Confining the equilibrium size of ³Σu⁺ in two electrons on four charges 3/4 (line)

Two electrons move in the continuum around fixed point charges: X(1), X(2), X(3) and X(4) lie on a line in that order, with spacing R. In atomic units Ĥ = h₁ + h₂ + 1/r₁₂ + C/R, with h = −∇²/2 − (3/4)/r_X(1) − (3/4)/r_X(2) − (3/4)/r_X(3) − (3/4)/r_X(4). Here C/R is the centres' exact repulsion, so C is 3·(9/16)/1 + 2·(9/16)/2 + (9/16)/3 = 2.4375. The point group is D∞h, of whose rotations about the z axis only multiples of 45° are used to sort the states. E(R) is the lowest level in ³Σu⁺ (transforming like z). Where is its minimum, with the shape held fixed?

Bounds are rounded outwards (lower ones down, upper ones up), and each chord's constant term comes from its rounded slope. Gaps and percentages come from the printed numbers, and the gaps are rounded up.

At each size, h is replaced by certified lower bounds on its levels, and 1/r₁₂ by the smaller (Q r₁₂ Q)⁻¹ on a set Q of orbital pairs. That is Bazley's lower bound on E, and it also gives a ρ below the next level. A normalized ψ of K correlated Gaussians gives the upper bound λ, with residual r = (Ĥ − λ)ψ. For a shift c that makes Ĥ + c positive, (Ĥ − E)(Ĥ − ρ)/(Ĥ + c) ≥ 0. This weighted form of Temple's inequality puts E within the gap μ(ρ + c)/(ρ − λ) of λ, for a certified μ ≥ ⟨r|(Ĥ + c)⁻¹|r⟩, rounded up far enough to cover the rounding of λ. An uncertified scan with a small basis locates the well and guides the choice of sizes. At R = 2.45, where ρ = −0.429 and c = 2.176:

K | λ | weighted gap
8 | −0.7553 | 0.0129·1.747/0.3263 ≤ 0.0691
16 | −0.7599 | 0.00296·1.747/0.3309 ≤ 0.0157
32 | −0.76097 | 0.000469·1.747/0.33197 ≤ 0.00247
64 | −0.761138 | 4.97×10⁻⁵·1.747/0.332138 ≤ 0.000262
128 | −0.7611556 | 4.12×10⁻⁶·1.747/0.3321556 ≤ 0.0000217
256 | −0.76115687 | 7.54×10⁻⁷·1.747/0.33215687 ≤ 0.00000397

The well's lowest upper bound is U = −0.76115687, at R = 2.45. Other sizes, each with its own c, can do with fewer Gaussians where they lie well above that:

R | Bazley | ρ | K | λ | weighted gap | best lower bound L | seconds
1 | −0.2961 | 0.266 | 8 | −0.2853 | 0.0132·3.529/0.5513 ≤ 0.0845 | −0.2961 | 19
1.9 | −0.7400 | −0.272 | 32 | −0.73624 | 0.000423·2.306/0.46424 ≤ 0.00211 | −0.73835 | 19
2.3 | −0.7628 | −0.394 | 128 | −0.7597638 | 4.09×10⁻⁶·1.817/0.3657638 ≤ 0.0000204 | −0.7597842 | 27
2.415 | −0.7642 | −0.421 | 256 | −0.76107297 | 6.06×10⁻⁷·1.76/0.34007297 ≤ 0.00000314 | −0.76107611 | 65
2.442 | −0.7644 | −0.427 | 256 | −0.76114940 | 5.79×10⁻⁷·1.765/0.33414940 ≤ 0.00000306 | −0.76115246 | 69
2.45 | −0.7643 | −0.429 | 256 | −0.76115687 | 7.54×10⁻⁷·1.747/0.33215687 ≤ 0.00000397 | −0.76116084 | 72
2.468 | −0.7639 | −0.432 | 256 | −0.76114964 | 4.66×10⁻⁷·1.751/0.32914964 ≤ 0.00000248 | −0.76115212 | 84
2.5 | −0.7645 | −0.439 | 256 | −0.76105683 | 5.86×10⁻⁷·1.736/0.32205683 ≤ 0.00000316 | −0.76105999 | 89
2.62 | −0.7617 | −0.457 | 128 | −0.7599013 | 4.36×10⁻⁶·1.703/0.3029013 ≤ 0.0000246 | −0.7599259 | 33
3.1 | −0.7485 | −0.518 | 32 | −0.74678 | 0.000554·1.606/0.22878 ≤ 0.00389 | −0.7485 | 19
5 | −0.6748 | −0.590 | 8 | −0.6659 | 0.0147·1.533/0.0759 ≤ 0.2970 | −0.6748 | 21
11 | −0.5938 | −0.592 | 8 | −0.5913 | no bound | −0.5938 | 24

Scaling lengths by R turns R²Ĥ into a kinetic energy plus R times a fixed potential, so R²E is concave and lies above its chords. Between sizes a and b, R²(E − U) is therefore at least its own chord less |U|(R − a)(b − R). Give each size with L > U the reach w = R√((L − U)/|U|), rounded down. By Cauchy–Schwarz, E stays above U between two sizes whose reaches add up to more than the step between them:

R | L − U | w | w + next w, against the step
1 | 0.46505687 | 0.781 | 1.109 > 0.9
1.9 | 0.02280687 | 0.328 | 0.4256 > 0.4
2.3 | 0.00137267 | 0.0976 | 0.1224 > 0.115
2.415 | 0.00008076 | 0.0248 | 0.03067 > 0.027
2.442 | 0.00000441 | 0.00587 | —
2.45 | −0.00000397 | no reach | —
2.468 | 0.00000475 | 0.00616 | 0.03436 > 0.032
2.5 | 0.00009688 | 0.0282 | 0.1332 > 0.12
2.62 | 0.00123097 | 0.105 | 0.504 > 0.48
3.1 | 0.01265687 | 0.399 | 2.079 > 1.9
5 | 0.08635687 | 1.68 | 6.83 > 6
11 | 0.16735687 | 5.15 | —

For small R, uniting the centres and dropping the electrons' repulsion (1s 2s, charge 3) gives E ≥ −5.625 + 2.4375/R, which is at least −0.75 up to R = 0.5. Its reach there is 0.0605, and 0.8415 > 0.5 joins it to R = 1. Over R ≤ 11, then, E is lowest between R = 2.442 and 2.468 (±0.53%), which proves a local minimum. The chords there, rounded down to R²E ≥ 4.56925343 − 3.72984546R and 4.59520577 − 3.74043825R, keep E above −0.7611609 and −0.7611672, so that minimum is in [−0.7611672, −0.76115687]. Reaching R = 11 from there costs at least 0.16735687. The minimum is between 0.19865687 and 0.1986672 below separated centres with one 1s electron on a charge 3/4 and one 1s electron on another charge 3/4 (−9/32 − 9/32 = −0.5625), a depth known to ±0.0026%. Other ways of breaking up, or of changing shape, may lie lower. Bazley's bounds alone first exceed U at R = 1.9 and 3.1, going outwards.